Raising a lower bound with T1 and T2 operators, a few at a time: 6 electrons in 5 orbitals of formaldehyde oxide with its C–O2 bond stretched to 1.45 Å

Formaldehyde oxide (CH₂O₂, SMILES C=[O+][O-], with its heavy atoms numbered from the left), with its C–O2 bond stretched from 1.25 to 1.45 Å. Bond lengths in Å: O2–O3 1.29; C–H4 1.08. We keep 6 electrons in 5 localized RHF/cc-pVDZ orbitals, and freeze the other 18. Filled in the mean field: 1 = σ(C–H4), 2 = π(C–O2), 3 = σ(C–O2). Empty: 4 = π*(C–O2–O3), 5 = σ*(C–H4).

Let a_p and b_p remove an up and a down electron from orbital p, and E_pq = a_p†a_q + b_p†b_q. Then H = Σ h_pq E_pq + ½ Σ (pq|rs) (E_pq E_rs − δ_qr E_ps) is defined by these rounded integrals, with h_pq = h_qp and (pq|rs) = (qp|rs) = (rs|pq). Any others are set to zero. That can drop small repulsion integrals, apart from their mean field, which we add to h. With that and the rounding, this H is only a model of the active space. Energies are in millihartree.
h11 = −2918, h22 = −2938, h33 = −3756, h44 = −2520, h55 = −1978, h13 = −125, h15 = −296, h24 = 128, h35 = 16
(11|11) = 721, (11|22) = 327, (11|33) = 381, (11|44) = 411, (11|55) = 646, (22|22) = 577, (22|33) = 600, (22|44) = 471, (22|55) = 321, (33|33) = 825, (33|44) = 502, (33|55) = 379, (44|44) = 479, (44|55) = 395, (55|55) = 638
(12|12) = 11, (13|13) = 10, (14|14) = 31, (15|15) = 151, (23|23) = 61, (24|24) = 143, (25|25) = 7, (34|34) = 20, (35|35) = 13, (45|45) = 19
(11|13) = 2, (11|15) = 19, (11|24) = 92, (11|35) = 26, (22|13) = 8, (22|15) = 60, (22|24) = −122, (22|35) = −16, (33|13) = 18, (33|15) = 85, (33|24) = −91, (33|35) = −20, (44|13) = 9, (44|15) = 87, (44|24) = −9, (44|35) = −7, (55|15) = −12, (55|24) = 81, (55|35) = 22
(12|14) = 18, (12|23) = 7, (12|25) = 7, (12|34) = 5, (12|45) = 13, (13|15) = 14, (13|24) = 6, (13|35) = 7, (14|23) = 13, (14|25) = 12, (14|34) = 7, (14|45) = 22, (15|24) = 27, (15|35) = −9, (23|25) = 2, (23|34) = −11, (23|45) = 8, (24|35) = 11, (25|34) = 4, (25|45) = 10, (34|45) = 5

E₀ is the lowest energy of this finite-basis H for 6 electrons with total spin 0. ⟨H⟩ is linear in the moments γ_pq = ⟨E_pq⟩ and Γ(pq|rs) = ⟨E_pq E_rs⟩ − δ_qr γ_ps, the spin-free one- and two-electron reduced density matrices (RDMs). As H is real, we can take the state to be real, with γ_pq = γ_qp and Γ(pq|rs) = Γ(rs|pq) = Γ(qp|sr). Minimizing ⟨H⟩ over all values of the moments that meet a chosen set of necessary conditions is a semidefinite program, and gives a lower bound (the variational 2-RDM method, or bootstrap).

Our operators are the excitations E_pq, the triplet excitations M_pq = √6 b_p†a_q, the singlet pairs S_pq = b_q a_p + b_p a_q, the triplet pairs T_pq = √6 a_q a_p, the hole pairs S† and T†, and c_p = √2 a_p and c†. The square roots only clear fractions. Averaging a state over all directions of its spin leaves γ and Γ unchanged, so we always do so, for trial states too. Then γ and Γ determine the averages of our operators' products, through ⟨a_p†a_q⟩ = γ_pq/2, ⟨a_p†b_r†b_s a_q⟩ = [2Γ(pq|rs) + Γ(ps|rq)]/6 and ⟨a_p†a_r†a_s a_q⟩ = [Γ(pq|rs) − Γ(ps|rq)]/6, and the same with a and b exchanged.

The N-representability conditions that we impose are:
- Sum rules, two for the number of electrons and one for the total spin: Σ γ_pp = 6, Σ_r Γ(pq|rr) = 5γ_pq and Σ_r Γ(pr|rq) = −γ_pq.
- The square O†O has ⟨O†O⟩ ≥ 0 for every real combination O of the operators in a chosen basis, so that their moment matrix ⟨A†B⟩ is positive semidefinite. It has a block for each type of operator, and the constant 1 counts as type E. Complete blocks give the P (S, T), Q (S†, T†) and G (E, M) conditions.

For a cubic operator O, the three-body terms cancel in the anticommutator {O†, O} = O†O + OO†, which we take as its square. So ⟨{O†, O}⟩ ≥ 0 is one more condition on the same moments (Erdahl). Cubic operators in the basis get blocks of their own, with entries ⟨{A†, B}⟩. The blocks Ec and Ma hold the products E_pq c_r (spin 1/2) and M_pq a_r (spin 3/2), and if complete they give the T2 condition. Sc and Ta hold S_pq c_r (spin 1/2) and T_pq a_r (spin 3/2), and give T1. Not all are independent, as S_pq c_r + S_qr c_p + S_rp c_q = 0. As in the T2′ condition, block Ec can also take linear operators L′ and L″, through ⟨(O + L′)†(O + L′) + (O + L″)(O + L″)†⟩ ≥ 0. We still write this as ⟨{O†, O}⟩, counting L′ and L″ among O's terms and marking them, as in c1′ and c1″.

This H is small enough to diagonalize, so we do that first. To make a trial state, we take the main kets of the exact lowest state, and optimize and round their amplitudes. This trial state, which we don't normalize, gives an upper bound. In its kets, pq creates the singlet pair a_p†b_q† + a_q†b_p†, and pp creates a_p†b_p†.
ψ = 1000|11 22 33⟩ − 203|11 33 44⟩ − 85|22 33 55⟩ + 47|11 24 33⟩ − 19|22 33 44⟩ + 18|33 44 55⟩ + 17|12 33 45⟩ − 8|13 22 55⟩ − 5|11 22 44⟩ + 5|15 33 44⟩ − 5|24 33 55⟩ − 4|11 22 55⟩ − 4|15 22 33⟩ − 3|11 24 35⟩ + 3|13 22 44⟩ − 3|15 24 33⟩ + 2|11 23 45⟩ + 2|11 35 44⟩
Its energy is U ≈ −12077.524, and its correlation energy, counted from its first ket, is 45. The orbitals hold 1.98, 1.92, 2.00, 0.09 and 0.02 electrons, each rounded separately. By the gap we mean U minus the lower bound, and by a gain or loss a rise or fall of the lower bound. We also use E₀ to judge our progress and decide when to stop.

We start with every linear and quadratic operator in the basis. The bound is then −12079.151.

At each step we look for single operators or small groups that would rule out the current minimizer, and shortlist them, mainly by cheap estimates that use ψ. We try each candidate by solving again, and keep the one that raises the bound most per operator. Those that we show or work through are picked afterwards: the winner, and a sample that favours large gains and violations. Choices are made before rounding, and ties or very near ties are broken arbitrarily. Gains, losses and computed bounds follow from the rounded gaps, so a very small gain or loss shows as zero. Moments, matrix entries, weights and other diagnostics are each rounded from unrounded values, so they can disagree in the last digits, or show as zero when small. Numbers are computed in floating point unless they are called proved. Proved bounds are rounded outwards, and the windows between them come from the printed numbers, as do percentages. By the minimizer we mean the optimal moments, taken near their analytic centre if they aren't unique.

In tables, O combines the new operators, and perhaps some already in the basis, so that its square has a negative average at the minimizer.

Steps 1 to 4, showing only what we keep:
step | gap | add | O | ⟨{O†, O}⟩ | in ψ | gain
1 | 1.627 | M11a5, M12a4, M21a4 | M11a5 − 0.6 M12a4 − 0.2 M21a4 | −0.011 | 0.0014 | 0.973
2 | 0.654 | M41a2 | M12a4 − 0.2 M21a4 + 0.06 M41a2 | −0.0023 | 0.0015 | 0.103
3 | 0.551 | M51a3 | M11a5 − 0.25 M21a4 + 0.03 M41a2 + 0.01 M51a3 | −0.00059 | 0.00029 | 0.057
4 | 0.494 | M32a4 | M12a4 + 0.5 M32a4 + 0.02 M41a2 | −0.00051 | 0.00041 | 0.053

The dual solution is a certificate: it writes ⟨H⟩ as the bound plus nonnegative terms, such as weighted squares. A term's slack is its value in ψ, so the slacks add up to the gap and show where the bound, or ψ, falls short. In a tight certificate, an operator's square can therefore have a large weight only if the operator nearly annihilates ψ. A certificate's split into squares isn't unique, so squares that we quote in different places can come from different splits.

Step 5. The gap is 0.441. We try 25 candidates, and show 8.
Terms with most slack, taking at most one from each block: the square of E24 + 0.8 E55 + 0.78 E11 − 1.68 + … with weight 121 has 0.13; the square of M31 − 0.26 M44 − 0.16 M55 + 0.14 M15 + … with weight 133 has 0.06; the square of T24† + 0.49 T15† + 0.07 T35† − 0.06 T13† with weight 74 has 0.05.
add | O | ⟨{O†, O}⟩ | in ψ | gain
M13a5 | M11a5 + 0.4 M13a5 − 0.24 M21a4 + 0.04 M51a3 + 0.03 M41a2 | −0.00018 | 0.00052 | 0.008
M21a2 | M21a2 − 0.8 M11a5 + 0.3 M21a4 | −0.00088 | 0.00081 | 0.009
M21a2, M51a5 | M21a2 − 0.8 M11a5 − 0.4 M51a5 + 0.3 M21a4 | −0.0019 | 0.0011 | 0.015
M22a3 | M12a4 + 0.3 M32a4 + 0.1 M22a3 + 0.02 M41a2 | −0.00011 | 0.00010 | 0.007
M23a4 | M12a4 + 0.3 M32a4 + 0.03 M23a4 + 0.02 M41a2 | −0.00013 | 0.000074 | 0.010
M42a5, M51a5 | M51a5 + 0.6 M11a5 − 0.1 M42a5 − 0.07 M21a4 | −0.00087 | 0.0011 | 0.042
M52a4 | M12a4 − 0.3 M52a4 + 0.02 M41a2 | −0.00014 | 0.00028 | 0.007
S11c5, S44c5 | S11c5 + 0.02 S44c5 | −0.00065 | 0.00045 | 0.010
We keep M42a5 and M51a5.

Step 6. The gap is 0.399. We try 23 candidates, and show 10.
For A = M12a4, B = M32a4, C = M22a3 and D = M41a2,
⟨{A†, A}⟩ = 3γ11 − 2Γ(11|22) − 2Γ(11|44) − Γ(12|21) − Γ(14|41) + Γ(22|44) − Γ(24|42) = 0.00213
⟨{A†, B}⟩ = 3γ13 − Γ(12|23) − 2Γ(13|22) − 2Γ(13|44) − Γ(14|43) = 0.00027, ⟨{B†, B}⟩ = 3γ33 − 2Γ(22|33) + Γ(22|44) − Γ(23|32) − Γ(24|42) − 2Γ(33|44) − Γ(34|43) = 0.0019
⟨{A†, C}⟩ = −2Γ(12|34) − Γ(14|32) = −0.00128, ⟨{B†, C}⟩ = −3Γ(23|43) = −0.0029, ⟨{C†, C}⟩ = 3γ22 − 3Γ(22|22) − Γ(22|33) − 2Γ(23|32) = 0.017
⟨{A†, D}⟩ = 3Γ(14|14) = −0.1086, ⟨{B†, D}⟩ = 3Γ(14|34) = −0.0229, ⟨{C†, D}⟩ = 2Γ(13|24) + Γ(14|23) = 0.000, ⟨{D†, D}⟩ = 3γ44 + Γ(11|22) − 2Γ(11|44) − Γ(12|21) − Γ(14|41) − 2Γ(22|44) − Γ(24|42) = 5.69
So O = A + 0.3B + 0.1C + 0.02D has ⟨{O†, O}⟩ = −0.00014, against 0.00010 in ψ.
Adding M22a3 gains 0.012.
Other candidates:
add | O | ⟨{O†, O}⟩ | in ψ | gain
M13a5, M23a4 | M13a5 − 0.4 M32a4 − 0.1 M23a4 + 0.08 M51a3 | −0.0013 | 0.00024 | 0.060
M13a5, M42a3 | M13a5 − 0.4 M32a4 + 0.09 M51a3 + 0.02 M42a3 | −0.0014 | 0.00027 | 0.068
M13a5, M43a4 | M13a5 − 0.4 M32a4 − 0.3 M43a4 + 0.09 M51a3 | −0.00071 | 0.00073 | 0.036
M31a5 | M12a4 + 0.5 M51a5 − 0.2 M31a5 − 0.06 M42a5 + 0.02 M41a2 | −0.000049 | 0.00036 | 0.004
M42a3 | M12a4 + 0.3 M32a4 + 0.02 M41a2 − 0.007 M42a3 | −0.00017 | 0.000094 | 0.018
M43a4 | M12a4 − 0.8 M11a5 + 0.4 M32a4 + 0.18 M21a4 + 0.1 M43a4 − 0.007 M51a3 | −0.00011 | 0.00018 | 0.005
M52a4 | M51a5 + 0.8 M52a4 + 0.4 M32a4 − 0.1 M42a5 | −0.00066 | 0.0010 | 0.027
S11c5, S22c5 | S11c5 − 0.08 S22c5 | −0.00050 | 0.00086 | 0.007
S11c5, S44c5 | S11c5 + 0.02 S44c5 | −0.00091 | 0.00045 | 0.027
We keep M13a5 and M42a3.

Step 7. The gap is 0.331. We try 22 candidates, and show 9.
Terms with most slack: the square of E24 + 0.68 E11 + 0.68 E55 − 1.64 + … with weight 143 has 0.09; the square of M31 − 0.25 M44 + 0.1 M13 + 0.09 M22 + … with weight 91 has 0.038; the square of S23† + 0.6 S12† + 0.45 S34† + 0.16 S14† + … with weight 92 has 0.031.
The minimizer has γ55 = 0.0166 (0.0162 in ψ). For A = S11c5 and B = S44c5,
⟨{A†, A}⟩ = 8 − 8γ11 − 4γ55 + 4Γ(11|11) + 4Γ(11|55) = 0.00239
⟨{A†, B}⟩ = 4Γ(14|14) = −0.152, ⟨{B†, B}⟩ = 8 − 8γ44 − 4γ55 + 4Γ(44|44) + 4Γ(44|55) = 7.58
So O = A + 0.02B has ⟨{O†, O}⟩ = −0.00066, against 0.00045 in ψ.
Adding S11c5 and S44c5 gains 0.009, though neither helps alone.
Other candidates:
add | O | ⟨{O†, O}⟩ | in ψ | gain
M21a2 | M11a5 − 0.7 M21a2 − 0.25 M21a4 − 0.2 M32a4 + 0.008 M51a3 | −0.000083 | 0.00014 | 0.002
M22a5 | M22a5 − 0.6 M32a4 − 0.6 M51a5 + 0.3 M42a5 + 0.24 M21a4 − 0.03 M41a2 | −0.0011 | 0.0016 | 0.012
M23a4 | M13a5 + 0.45 M23a4 − 0.3 M32a4 + 0.11 M42a3 + 0.093 M51a3 | −0.00043 | 0.00018 | 0.022
M24a5 | M12a4 + 0.8 M51a5 + 0.4 M32a4 − 0.24 M42a5 + 0.034 M24a5 + 0.02 M41a2 | −0.00035 | 0.00075 | 0.025
M24a5, M41a4 | M41a4 − 0.4 M11a5 − 0.4 M32a4 + 0.3 M42a5 − 0.04 M24a5 − 0.04 M41a2 | −0.00073 | 0.0011 | 0.026
M43a4 | M12a4 + 0.2 M51a5 − 0.13 M43a4 − 0.03 M42a5 + 0.02 M41a2 − 0.008 M42a3 | −0.000036 | 0.00013 | 0.002
M44a5 | M13a5 − 0.9 M44a5 − 0.7 M32a4 + 0.2 M42a5 + 0.09 M51a3 + 0.02 M42a3 | −0.0011 | 0.0015 | 0.018
S12c5, S14c5, S15c4 | S14c5 − 0.6 S15c4 + 0.4 S12c5 | −0.0023 | 0.00023 | 0.016
We keep M24a5, which takes two electrons from π*(C–O2–O3) and σ*(C–H4) and puts one into π(C–O2).

Step 8. The gap is 0.306. We try 23 candidates, and show 10.
(a) The minimizer has γ44 = 0.0860 (0.0852 in ψ) and Γ(14|41) = −0.0841 (−0.0834 in ψ; coefficient 31 in ⟨H⟩, counting every term with this moment). For A = S14c5, B = S15c4 and C = S12c5,
⟨{A†, A}⟩ = 4 − 2γ11 − 2γ44 − 2γ55 + 2Γ(11|44) + Γ(11|55) + 2Γ(14|41) + Γ(44|55) = 0.0004
⟨{A†, B}⟩ = −2 + γ11 + γ44 + γ55 − Γ(11|44) − Γ(11|55) − Γ(14|41) − Γ(15|51) + Γ(45|54) = 0.0016, ⟨{B†, B}⟩ = 4 − 2γ11 − 2γ44 − 2γ55 + Γ(11|44) + 2Γ(11|55) + 2Γ(15|51) + Γ(44|55) = 0.0024
⟨{A†, C}⟩ = −2γ24 + 2Γ(11|24) + 2Γ(12|41) + Γ(24|55) = −0.0018, ⟨{B†, C}⟩ = γ24 − Γ(11|24) − Γ(12|41) + Γ(25|54) = 0.0012, ⟨{C†, C}⟩ = 4 − 2γ11 − 2γ22 − 2γ55 + 2Γ(11|22) + Γ(11|55) + 2Γ(12|21) + Γ(22|55) = 0.006
So O = A − 0.6B + 0.3C has ⟨{O†, O}⟩ = −0.0016, against 0.00012 in ψ.
Adding S12c5, S14c5 and S15c4 gains 0.011, though none of them helps alone.
(b) The minimizer has Γ(22|55) = 0.0302 (0.0295 in ψ). For A = M21a5 and B = M12a5,
⟨{A†, A}⟩ = 3γ22 − 2Γ(11|22) + Γ(11|55) − Γ(12|21) − Γ(15|51) − 2Γ(22|55) − Γ(25|52) = 0.00130
⟨{A†, B}⟩ = −3Γ(12|12) = −0.0236, ⟨{B†, B}⟩ = 3γ11 − 2Γ(11|22) − 2Γ(11|55) − Γ(12|21) − Γ(15|51) + Γ(22|55) − Γ(25|52) = 0.290
So O = A + 0.1B has ⟨{O†, O}⟩ = −0.00052, against 0.00077 in ψ.
Adding M12a5 and M21a5 gains 0.003, though neither helps alone.
(c) The minimizer has Γ(44|44) = 0.0803 (0.0796 in ψ) and Γ(44|55) = 0.0038 (0.0028 in ψ). For A = M44a5, B = M11a5 and C = M24a5,
⟨{A†, A}⟩ = 3γ44 − 3Γ(44|44) − Γ(44|55) − 2Γ(45|54) = 0.01265
⟨{A†, B}⟩ = −Γ(11|44) − 2Γ(14|41) = 0.0011, ⟨{B†, B}⟩ = 3γ11 − 3Γ(11|11) − Γ(11|55) − 2Γ(15|51) = 0.004
⟨{A†, C}⟩ = 3γ24 − 3Γ(24|44) − 2Γ(24|55) − Γ(25|54) = 0.2701, ⟨{B†, C}⟩ = −Γ(11|24) − 2Γ(12|41) = 0.001, ⟨{C†, C}⟩ = 3γ22 − 2Γ(22|44) − 2Γ(22|55) − Γ(24|42) − Γ(25|52) + Γ(44|55) − Γ(45|54) = 5.69
So O = A − 0.2B − 0.05C has ⟨{O†, O}⟩ = −0.00040, against 0.00027 in ψ.
Adding M44a5 gains 0.029.
Gains from other candidates: M23a4 → 0.023; M31a5 → 0.003; M41a4 → 0.001; M52a4 → 0.012; S11c5 and S44c5 → 0.005; S14c5, S15c4 and S22c4 → 0.010; S15c4 and S45c1 → 0.004.
We keep M44a5, which takes two electrons from π*(C–O2–O3) and σ*(C–H4) and puts one into π*(C–O2–O3). To see why M44a5 and M24a5 go together, note that (M44a5)†|11 24 33⟩ = (M24a5)†|11 22 33⟩. These kets have amplitudes 47 and 1000 in ψ, so they cancel in the adjoint of M44a5 − 0.047 M24a5. Its square averages to 0.00029 in ψ, against 0.013 for M44a5 alone. The new certificate has M44a5 in the square of M13a5 − 0.97 M44a5 − 0.44 M32a4 + 0.07 M42a5 + 0.03 M24a5 + …, with weight 31, and its cross terms with M44a5 supply 6.2 of the coefficient 20 of Γ(25|54) in ⟨H⟩.

Step 9. The gap is 0.277. We try 23 candidates, and show 9.
Slack in each block or other part of the certificate, leaving out any that rounds to zero: E 0.110, M 0.030, S 0.008, S† 0.063, T† 0.035, Ma 0.031.
The minimizer has γ44 = 0.0861 (0.0852 in ψ) and Γ(12|41) = −0.0725 (−0.0714 in ψ; coefficient 36 in ⟨H⟩). For A = S14c5, B = S15c4 and C = S12c5,
⟨{A†, A}⟩ = 4 − 2γ11 − 2γ44 − 2γ55 + 2Γ(11|44) + Γ(11|55) + 2Γ(14|41) + Γ(44|55) = 0.0010
⟨{A†, B}⟩ = −2 + γ11 + γ44 + γ55 − Γ(11|44) − Γ(11|55) − Γ(14|41) − Γ(15|51) + Γ(45|54) = 0.0015, ⟨{B†, B}⟩ = 4 − 2γ11 − 2γ44 − 2γ55 + Γ(11|44) + 2Γ(11|55) + 2Γ(15|51) + Γ(44|55) = 0.0023
⟨{A†, C}⟩ = −2γ24 + 2Γ(11|24) + 2Γ(12|41) + Γ(24|55) = −0.0022, ⟨{B†, C}⟩ = γ24 − Γ(11|24) − Γ(12|41) + Γ(25|54) = 0.0014, ⟨{C†, C}⟩ = 4 − 2γ11 − 2γ22 − 2γ55 + 2Γ(11|22) + Γ(11|55) + 2Γ(12|21) + Γ(22|55) = 0.0056
So O = A − 0.7B + 0.5C has ⟨{O†, O}⟩ = −0.0018, against 0.00046 in ψ.
Adding S12c5, S14c5 and S15c4 gains 0.012, though none of them helps alone.
Other candidates:
add | O | ⟨{O†, O}⟩ | in ψ | gain
M14a5, M21a5, M41a5 | M41a5 − 0.4 M21a5 − 0.02 M14a5 | −0.0013 | 0.00082 | 0.020
M14a5, M41a5 | M41a5 − 0.02 M14a5 | −0.00056 | 0.00057 | 0.003
M22a5 | M22a5 + 0.24 M21a4 + 0.07 M42a5 + 0.034 M24a5 − 0.03 M41a2 − 0.005 M42a3 | −0.00038 | 0.00028 | 0.009
M23a4 | M13a5 + 0.55 M23a4 − 0.4 M32a4 + 0.13 M42a3 + 0.095 M51a3 | −0.00025 | 0.00028 | 0.022
M31a5 | M44a5 − 0.7 M32a4 − 0.6 M31a5 − 0.2 M11a5 − 0.05 M24a5 + 0.008 M42a3 | −0.00019 | 0.00047 | 0.005
M41a4 | M12a4 − 0.8 M51a5 − 0.75 M41a4 + 0.06 M21a4 + 0.043 M41a2 | −0.00031 | 0.00025 | 0.002
M52a4 | M52a4 + 0.24 M42a5 − 0.05 M24a5 | −0.00039 | 0.00039 | 0.006
M54a5 | M54a5 | −0.000045 | 0.00046 | 0.000
We keep M23a4, which takes two electrons from σ(C–O2) and π*(C–O2–O3) and puts one into π(C–O2). Note that M23a4|11 33 44⟩ = M42a3|11 22 33⟩. These kets have amplitudes −203 and 1000 in ψ, so they cancel in M23a4 + 0.2 M42a3. Its square averages to 0.0025 in ψ, against 0.24 for M23a4 alone. The new certificate has M23a4 in the square of M13a5 − 0.77 M44a5 + 0.45 M23a4 + 0.11 M42a3 + …, with weight 46.

Step 10. The gap is 0.255. We try 22 candidates, and show 6.
The minimizer has Γ(44|55) = 0.0037 (0.0028 in ψ) and Γ(55|55) = 0.0150 (0.0147 in ψ). For A = M51a5, B = M41a4, C = M21a4 and D = M41a2,
⟨{A†, A}⟩ = 3γ55 − Γ(11|55) − 2Γ(15|51) − 3Γ(55|55) = 0.003848
⟨{A†, B}⟩ = −Γ(44|55) − 2Γ(45|54) = −0.004685, ⟨{B†, B}⟩ = 3γ44 − Γ(11|44) − 2Γ(14|41) − 3Γ(44|44) = 0.018703
⟨{A†, C}⟩ = −Γ(24|55) − 2Γ(25|54) = −0.00042, ⟨{B†, C}⟩ = 3γ24 − 2Γ(11|24) − Γ(12|41) − 3Γ(24|44) = 0.05895, ⟨{C†, C}⟩ = 3γ22 − 2Γ(11|22) + Γ(11|44) − Γ(12|21) − Γ(14|41) − 2Γ(22|44) − Γ(24|42) = 0.2771
⟨{A†, D}⟩ = −Γ(24|55) − 2Γ(25|54) = −0.00042, ⟨{B†, D}⟩ = Γ(11|24) − Γ(12|41) − 3Γ(24|44) = 0.27057, ⟨{C†, D}⟩ = −3Γ(24|24) = 1.164, ⟨{D†, D}⟩ = 3γ44 + Γ(11|22) − 2Γ(11|44) − Γ(12|21) − Γ(14|41) − 2Γ(22|44) − Γ(24|42) = 5.686
So O = A + 0.84B − 0.07C − 0.026D has ⟨{O†, O}⟩ = −0.000058, against 0.00023 in ψ.
Adding M41a4 gains 0.002.
Other candidates:
add | O | ⟨{O†, O}⟩ | in ψ | gain
M14a5, M41a5, M43a5 | M41a5 − 0.1 M43a5 − 0.02 M14a5 | −0.0011 | 0.00017 | 0.011
M22a5 | M22a5 − 0.5 M11a5 + 0.34 M21a4 + 0.1 M42a5 − 0.04 M41a2 + 0.03 M24a5 | −0.00069 | 0.00069 | 0.019
M33a5 | M11a5 + 0.6 M33a5 − 0.3 M23a4 − 0.24 M21a4 − 0.06 M42a3 + 0.03 M41a2 | −0.00040 | 0.000092 | 0.019
M52a4 | M52a4 + 0.24 M42a5 − 0.048 M24a5 | −0.00025 | 0.00038 | 0.004
S11c5, S44c5 | S11c5 + 0.02 S44c5 | −0.00061 | 0.00045 | 0.005
We keep M22a5, which takes two electrons from π(C–O2) and σ*(C–H4) and puts one into π(C–O2).

Step 11. The gap is 0.236. We try 34 candidates, and show 7.
Gains from some candidates: M12a5, M22a4 and M42a4 → 0.007; M21a2 → 0.004; M22a4, M42a4, M51a4 and M54a5 → 0.017; M22a4 and M54a5 → 0.001; M31a5 → 0.005; S14c5, S15c2, S25c1, S45c1 and S55c2 → 0.033; S14c5, S25c1 and S55c2 → 0.019.
A larger group can help where its members can't. So when progress is slow, we may also add many of a block's operators at once, and repeatedly drop those that the certificate needs least. Of the groups along the way that are small enough for one step (never over 14) and keep over 15% of the gain that the pruning starts with, we take the one that gains most per operator. Blocks that are hardly violated or lack fewer than four operators are left out. A dash means that the operators added gain too little to be worth pruning, or that pruning left no such group. In block Ec the pruning starts from only 64 of the missing operators.
block | lowest eigenvalue if complete | missing operators | gain from all | group left by pruning | its gain | per operator
Ec | −0.0021 | 135 | 0.204 | E11c5, E21c2, E21c4, E22c1, E25c4, E42c1, E42c5, E45c2, E51c1, E51c5, E52c2, E54c4, E55c1, c5″ | 0.008 | 0.0006
Ma | −0.0027 | 36 | 0.163 | M14a5, M21a5, M22a4, M41a5, M43a5 | 0.047 | 0.0094
Sc | −0.0027 | 50 | 0.153 | S11c2, S15c2, S15c4, S55c2 | 0.050 | 0.013
We keep S11c2, S15c2, S15c4 and S55c2.

Step 12. The gap is 0.186. We try 32 candidates, and show 5.
Slack by part: E 0.025, M 0.011, S 0.015, S† 0.048, T† 0.017, Ma 0.038, Sc 0.032.
Terms with most slack: the square of S23† + 0.65 S12† + 0.37 S34† + 0.11 S14† + … with weight 121 has 0.033; the square of S15c4 + 0.61 S15c2 − 0.08 S55c2 + … with weight 123 has 0.032.
add | O | ⟨{O†, O}⟩ | in ψ | gain
M21a2 | M21a2 − 0.3 M51a5 + 0.05 M41a2 | −0.00029 | 0.00041 | 0.015
S13c2 | S15c4 + 0.6 S15c2 − 0.08 S55c2 + 0.008 S11c2 + 0.007 S13c2 | −0.00015 | 0.00019 | 0.018
S23c1 | S15c4 + 0.6 S15c2 − 0.08 S55c2 + 0.008 S11c2 − 0.005 S23c1 | −0.000084 | 0.00022 | 0.011
S25c1, S25c3 | S25c1 − 0.5 S15c2 − 0.1 S25c3 | −0.00043 | 0.00051 | 0.011
S44c2 | S44c2 − 0.2 S15c4 + 0.017 S11c2 | −0.00011 | 0.00035 | 0.000
We keep S13c2, which takes three electrons from σ(C–H4), π(C–O2) and σ(C–O2).

Step 13. The gap is 0.168. We try 31 candidates, and show 9.
(a) The minimizer has Γ(25|52) = −0.0159 (−0.0151 in ψ; coefficient 7 in ⟨H⟩). For A = M21a2, B = M51a5 and C = M41a2,
⟨{A†, A}⟩ = 3γ22 − Γ(11|22) − 2Γ(12|21) − 3Γ(22|22) = 0.01283
⟨{A†, B}⟩ = −Γ(22|55) − 2Γ(25|52) = 0.00118, ⟨{B†, B}⟩ = 3γ55 − Γ(11|55) − 2Γ(15|51) − 3Γ(55|55) = 0.0036
⟨{A†, C}⟩ = 3γ24 − 2Γ(11|24) − Γ(12|41) − 3Γ(22|24) = −0.2701, ⟨{B†, C}⟩ = −Γ(24|55) − 2Γ(25|54) = −0.001, ⟨{C†, C}⟩ = 3γ44 + Γ(11|22) − 2Γ(11|44) − Γ(12|21) − Γ(14|41) − 2Γ(22|44) − Γ(24|42) = 5.68
So O = A − 0.3B + 0.05C has ⟨{O†, O}⟩ = −0.00033, against 0.00041 in ψ.
Adding M21a2 gains 0.017.
(b) The minimizer has Γ(14|41) = −0.0842 (−0.0834 in ψ; coefficient 31 in ⟨H⟩) and γ55 = 0.0166 (0.0162 in ψ). For A = S15c4, B = S45c1 and C = S15c2,
⟨{A†, A}⟩ = 4 − 2γ11 − 2γ44 − 2γ55 + Γ(11|44) + 2Γ(11|55) + 2Γ(15|51) + Γ(44|55) = 0.00276
⟨{A†, B}⟩ = −2 + γ11 + γ44 + γ55 − Γ(11|55) + Γ(14|41) − Γ(15|51) − Γ(44|55) − Γ(45|54) = −0.00398, ⟨{B†, B}⟩ = 4 − 2γ11 − 2γ44 − 2γ55 + Γ(11|44) + Γ(11|55) + 2Γ(44|55) + 2Γ(45|54) = 0.00627
⟨{A†, C}⟩ = −2γ24 + Γ(11|24) + Γ(24|55) = −0.00020, ⟨{B†, C}⟩ = γ24 + Γ(12|41) − Γ(24|55) − Γ(25|54) = −0.00128, ⟨{C†, C}⟩ = 4 − 2γ11 − 2γ22 − 2γ55 + Γ(11|22) + 2Γ(11|55) + 2Γ(15|51) + Γ(22|55) = 0.0028
So O = A + 0.7B + 0.4C has ⟨{O†, O}⟩ = −0.00017, against 0.00013 in ψ.
Adding S45c1 gains 0.007.
(c) The minimizer has Γ(25|52) = −0.0159 (−0.0151 in ψ; coefficient 7 in ⟨H⟩) and Γ(55|55) = 0.01500 (0.01467 in ψ). For A = M54a5 and B = M22a4,
⟨{A†, A}⟩ = 3γ55 − Γ(44|55) − 2Γ(45|54) − 3Γ(55|55) = 0.00011
⟨{A†, B}⟩ = Γ(22|55) + 2Γ(25|52) = −0.00118, ⟨{B†, B}⟩ = 3γ22 − 3Γ(22|22) − Γ(22|44) − 2Γ(24|42) = 0.0031
So O = A + 0.3B has ⟨{O†, O}⟩ = −0.00032, against 0.00037 in ψ.
Adding M22a4 and M54a5 gains 0.002, though neither helps alone.
Gains from other candidates: M12a5, M22a4 and M54a5 → 0.007; M22a3 → 0.006; M43a4 → 0.006; S25c1 → 0.002; S35c2 → 0.007; S44c2 → 0.001.
We keep M21a2, which takes two electrons from σ(C–H4) and π(C–O2) and puts one into π(C–O2).

Step 14. The gap is 0.151. We try 28 candidates, and show 4.
add | O | ⟨{O†, O}⟩ | in ψ | gain
M11a3 | M12a4 − 0.4 M21a2 − 0.15 M11a3 + 0.1 M32a4 − 0.003 M42a3 | −0.000044 | 0.000087 | 0.002
M22a3 | M21a2 − 0.95 M11a5 + 0.6 M23a4 + 0.32 M21a4 − 0.3 M22a3 + 0.107 M42a3 | −0.00010 | 0.00029 | 0.005
M31a5 | M44a5 − 0.45 M32a4 − 0.4 M31a5 − 0.048 M24a5 − 0.02 M21a4 + 0.006 M42a3 | −0.000040 | 0.00021 | 0.004
S35c2 | S15c4 + 0.66 S15c2 − 0.07 S55c2 − 0.05 S35c2 + 0.008 S11c2 + 0.005 S13c2 | −0.000058 | 0.000077 | 0.007
We keep S35c2, which takes three electrons from π(C–O2), σ(C–O2) and σ*(C–H4). Since S35c2 takes an electron from the nearly empty σ*(C–H4), and its adjoint puts an electron into the nearly full σ(C–O2), both nearly annihilate ψ, and its square averages to only 0.029 there. The new certificate has S35c2 in the square of S15c4 + 0.61 S15c2 − 0.07 S55c2 − 0.04 S35c2 + …, with weight 144, and its cross terms with S35c2 supply −13 of the coefficient −18 of Γ(15|53) in ⟨H⟩.

Step 15. The gap is 0.144. We try 24 candidates, and show 2.
add | O | ⟨{O†, O}⟩ | in ψ | gain
M22a3 | M11a5 − M21a2 − 0.6 M23a4 − 0.32 M21a4 + 0.3 M22a3 − 0.107 M42a3 | −0.00016 | 0.00026 | 0.008
S33c2, S44c2 | S44c2 + 0.1 S35c2 + 0.02 S11c2 + 0.006 S33c2 | −0.00031 | 0.00047 | 0.004
We keep M22a3, which takes two electrons from π(C–O2) and σ(C–O2) and puts one into π(C–O2).

Step 16. The gap is 0.136. We try 28 candidates, and show 4.
Terms with most slack: the square of S23† + 0.6 S12† + 0.18 S34† + 0.09 S14† + … with weight 136 has 0.031; the square of E35 + 0.73 E24 + 0.63 E15 − 0.39 + … with weight 121 has 0.016.
add | O | ⟨{O†, O}⟩ | in ψ | gain
M11a3 | M12a4 + 0.64 M13a5 − 0.3 M11a3 − 0.2 M22a3 + 0.056 M51a3 + 0.02 M41a2 | −0.000085 | 0.00016 | 0.005
M43a4 | (no short one found with round coefficients and a sizeable violation) | – | – | 0.006
S11c4, S33c2, S44c2 | S44c2 + 0.1 S35c2 + 0.02 S11c2 + 0.006 S33c2 + 0.004 S11c4 | −0.00029 | 0.00047 | 0.002
S33c2, S44c2 | S44c2 + 0.1 S35c2 + 0.02 S11c2 + 0.006 S33c2 | −0.00029 | 0.00047 | 0.002
We keep M43a4, which takes two electrons from σ(C–O2) and π*(C–O2–O3) and puts one into π*(C–O2–O3). The new certificate has M43a4 in the square of M12a4 + 0.43 M23a4 + 0.39 M22a5 − 0.1 M43a4 + …, with weight 100.

Step 17. The gap is 0.130. We try 24 candidates, and show 2.
add | O | ⟨{O†, O}⟩ | in ψ | gain
M52a4 | M52a4 + 0.3 M51a5 − 0.2 M43a4 + 0.15 M42a5 − 0.036 M24a5 − 0.01 M42a3 | −0.00016 | 0.00020 | 0.008
S44c2 | S44c2 + 0.1 S35c2 + 0.02 S11c2 + 0.006 S13c2 | −0.00024 | 0.00050 | 0.001
We keep M52a4, which takes two electrons from π(C–O2) and π*(C–O2–O3) and puts one into σ*(C–H4). Since M52a4 takes an electron from the nearly empty π*(C–O2–O3), and its adjoint takes an electron from the nearly empty σ*(C–H4), both nearly annihilate ψ, and its square averages to only 0.0023 there. The new certificate has M52a4 in the square of M21a2 + 0.99 M52a4 + 0.61 M51a5 + 0.17 M32a4 + …, with weight 28, and its cross terms with M52a4 supply 28 of the coefficient 32 of γ35 in ⟨H⟩.

Step 18. The gap is 0.122. We try 24 candidates, and show 2.
Slack by part: E 0.018, M 0.002, S 0.012, S† 0.044, T† 0.009, Ma 0.027, Sc 0.010.
add | O | ⟨{O†, O}⟩ | in ψ | gain
M31a5 | M44a5 − 0.5 M32a4 − 0.4 M31a5 − 0.2 M11a5 − 0.048 M24a5 − 0.03 M23a4 | −0.000088 | 0.00021 | 0.005
S23c1, S45c1 | S45c1 − 0.5 S15c2 + 0.1 S55c2 + 0.05 S35c2 − 0.012 S11c2 + 0.01 S23c1 | −0.00015 | 0.00014 | 0.003
We keep M31a5, which takes two electrons from σ(C–H4) and σ*(C–H4) and puts one into σ(C–O2).

With 25 operators added, the bound is −12077.641 and the gap is 0.117. We stop here, because little is left to gain in this way.

Gains from completing one block: Ec → 0.085; Ma → 0.044; Sc → 0.040; Ta → 0.000.
Completing every cubic block would leave a gap of 0.032.

Call an orbital full if it holds over 1.5 electrons in ψ, empty if under 0.5, and otherwise half-full. This is what the bound loses when a whole class of operators is taken out of the basis, leaving aside the constant and any linear operators:
block | takes electrons from | puts them into | operators | loss
Ma | empty, full | full | 8 | 0.282
Ma | full, full | full | 2 | 0.033
Ma | empty, empty | full | 1 | 0.025
Ma | full, full | empty | 3 | 0.060
Ma | empty, full | empty | 4 | 0.067
Ma | empty, empty | empty | 1 | 0.005
Sc | full, full, full | – | 2 | 0.066
Sc | empty, full, full | – | 2 | 0.076
Sc | empty, empty, full | – | 2 | 0.076

The sum-of-squares certificate for the conditions that we chose, rounded to rational numbers and verified in exact arithmetic, proves E₀ ≥ −12077.642. These are some of its main squares:
weight | operator | slack
99 | S22† + 0.54 S13† − 0.23 S24† + 0.2 S44† + … | 0.005
124 | M12a4 + 0.32 M51a5 + 0.23 M22a5 + 0.21 M23a4 + … | 0.004
117 | M11a5 − 0.38 M21a2 + 0.29 M51a5 + 0.23 M44a5 + … | 0.004
85 | M13a5 − 0.36 M32a4 − 0.29 M44a5 + 0.23 M21a2 + … | 0.007
35 | M52a4 + 0.88 M21a2 + 0.55 M51a5 − 0.24 M22a3 + … | 0.003
21 | M51a5 + 0.91 M22a5 + 0.81 M23a4 − 0.56 M44a5 + … | 0.003
Note that S22†|11 33 44⟩ = S44†|11 22 33⟩. These kets have amplitudes −203 and 1000 in ψ, so they cancel in S22† + 0.2 S44†. Its square averages to 0.0002 in ψ, against 0.16 for S22† alone.

With the trial state, we have proved −12077.642 ≤ E₀ ≤ −12077.524, a window of 0.118, or 0.26% of ψ's correlation energy. Our earlier diagonalization gave E₀ ≈ −12077.552, so the lower bound is off by 0.090 and the upper by 0.028.